Quantum Max Cut on a 4-regular graph with 10 vertices and 20 edges, with weights

On 10 qubits, hᵢⱼ = (1 − SWAPᵢⱼ)/2 projects on a singlet. Bound the top eigenvalue λ of Σ w hᵢⱼ over the 20 edges:
w = 3 on 3–5, 3–10, 5–6, 6–9, 9–10
w = 2 on 1–2, 1–4, 1–6, 1–9, 2–3, 2–7, 2–10, 3–4, 4–5, 4–8, 5–7, 6–7, 7–8, 8–9, 8–10

Bounds are rounded outwards (lower ones down, upper ones up). Percentages come from the printed bounds, and the share of λ that the matching achieves is rounded down.

Any state's score bounds λ from below. A maximum cut, {1,4,5,7,9,10} | {2,3,6,8}, misses 1–4, 1–9, 2–3, 4–5, 5–7, 9–10, and scores 32/2 as a product state. Singlets on the matching 1–2, 3–10, 4–8, 5–7, 6–9 leave 1/4 on the other edges, and score 12 + 33/4 = 20.25.

From above, a star of d edges has Σh ≤ (d+1)/2, so the positive parts of 2⟨h⟩ − 1 form a fractional matching. Its dual, yᵢ + yⱼ ≥ w with y = 3/2 on {3,5,6,9,10} and 1 on {1,2,4,7,8}, gives λ ≤ (45 + 12.5)/2 = 28.75.

Squares of Hermitian operators are nonnegative, and expand by h² = h and {hᵢⱼ, hᵢₖ} = (hᵢⱼ + hᵢₖ − hⱼₖ)/2. Images are under the 10 symmetries generated by (2 4)(5 10)(6 9)(7 8) and (1 2)(3 6)(4 7)(9 10).
  (3 − 2(h₁,₂ + h₁,₄))² = 9 − 6(h₁,₂ + h₁,₄) − 2h₂,₄, weight 20, 5 images
  (5 − (h₁,₆ + h₆,₇) − 3(h₅,₆ + h₆,₉))² = 25 − 5.5(h₁,₆ + h₆,₇) − 13.5(h₅,₆ + h₆,₉) − 1.5(h₁,₅ + h₁,₉ + h₅,₇ + h₇,₉) − 0.5h₁,₇ − 4.5h₅,₉, weight 6, 5 images
  (3 − 2(h₁,₆ + h₁,₉ + h₆,₉))² = 9 − 6(h₁,₆ + h₁,₉ + h₆,₉), weight 33, 5 images
The weighted sum is ≥ 0, with constant 5×20×9 + 5×6×25 + 5×33×9 = 3135. Dropping non-edges, each coefficient of −h should reach 120w:
  1–2, 1–4, 2–7, 4–8, 7–8: 2×20×6 = 240
  10 edges like 1–6: 6×5.5 + 6×1.5 + 33×6 = 240
  3–5, 3–10, 5–6, 6–9, 9–10: 2×6×13.5 + 33×6 = 360
So λ ≤ 3135/120 = 26.125.

Diagonalization certifies 22.71083 ≤ λ ≤ 22.71084. Measured from the lower end, the stars are 27% off and these squares 15%. At level k of a hierarchy, a semidefinite program finds the best sum of squares of degree-k polynomials in Paulis or swaps:
  Pauli level 1 (7 moments): λ ≤ 29.7181, 31% off
  swap level 1 (81 moments): λ ≤ 23.9707, 5.5% off
  Pauli level 2 (81 moments, 0.1 s): λ ≤ 23.4369, 3.2% off
  swap level 1 plus products of two edges (404 moments, 1 s): λ ≤ 22.71084, <0.001% off

Uncertified ⟨h⟩ at swap level 1 (in brackets, one of several top eigenstates, symmetrized), for one edge of each symmetry class: 0.63 (0.60) on 1–2, 0.42 (0.41) on 1–6, 0.61 (0.56) on 3–5. The relaxation puts 4.010 on the 10 pairs within {3,5,6,9,10}, where a total spin ≥ 1/2 allows (5 − 1)(5 + 3)/8 = 4. That constraint alone gains almost nothing. Summed before rounding, the relaxation puts 3.161 on 1–2, 1–4, 2–7, 4–8, 7–8 (unweighted), whose top eigenvalue is ≈ 3.118. That constraint alone gives 23.9517, closing 2% of the gap.

Total spin 5 scores 0. For each lower total spin S, the top eigenvalue, and its bound from swap level 1 with ⟨hS²⟩ = S(S+1)⟨h⟩ imposed:
  S = 4, irrep [9,1], dimension 10 − 1 = 9: x/2 ≈ 7.519, where x⁴ − 41x³ + 599x² − 3670x + 8020 = 0; bound 7.923
  S = 3, irrep [8,2], dimension 45 − 10 = 35: 14.180; bound 14.791
  S = 2, irrep [7,3], dimension 120 − 45 = 75: 18.775; bound 19.631
  S = 1, irrep [6,4], dimension 210 − 120 = 90: 21.588; bound 22.779
  S = 0, irrep [5,5], dimension 252 − 210 = 42: 22.711; bound 23.917
Only S = 0 and 1 have bounds reaching λ.

By the printed squares alone, the matching achieves 20.25/26.125 ≥ 77.5% of λ.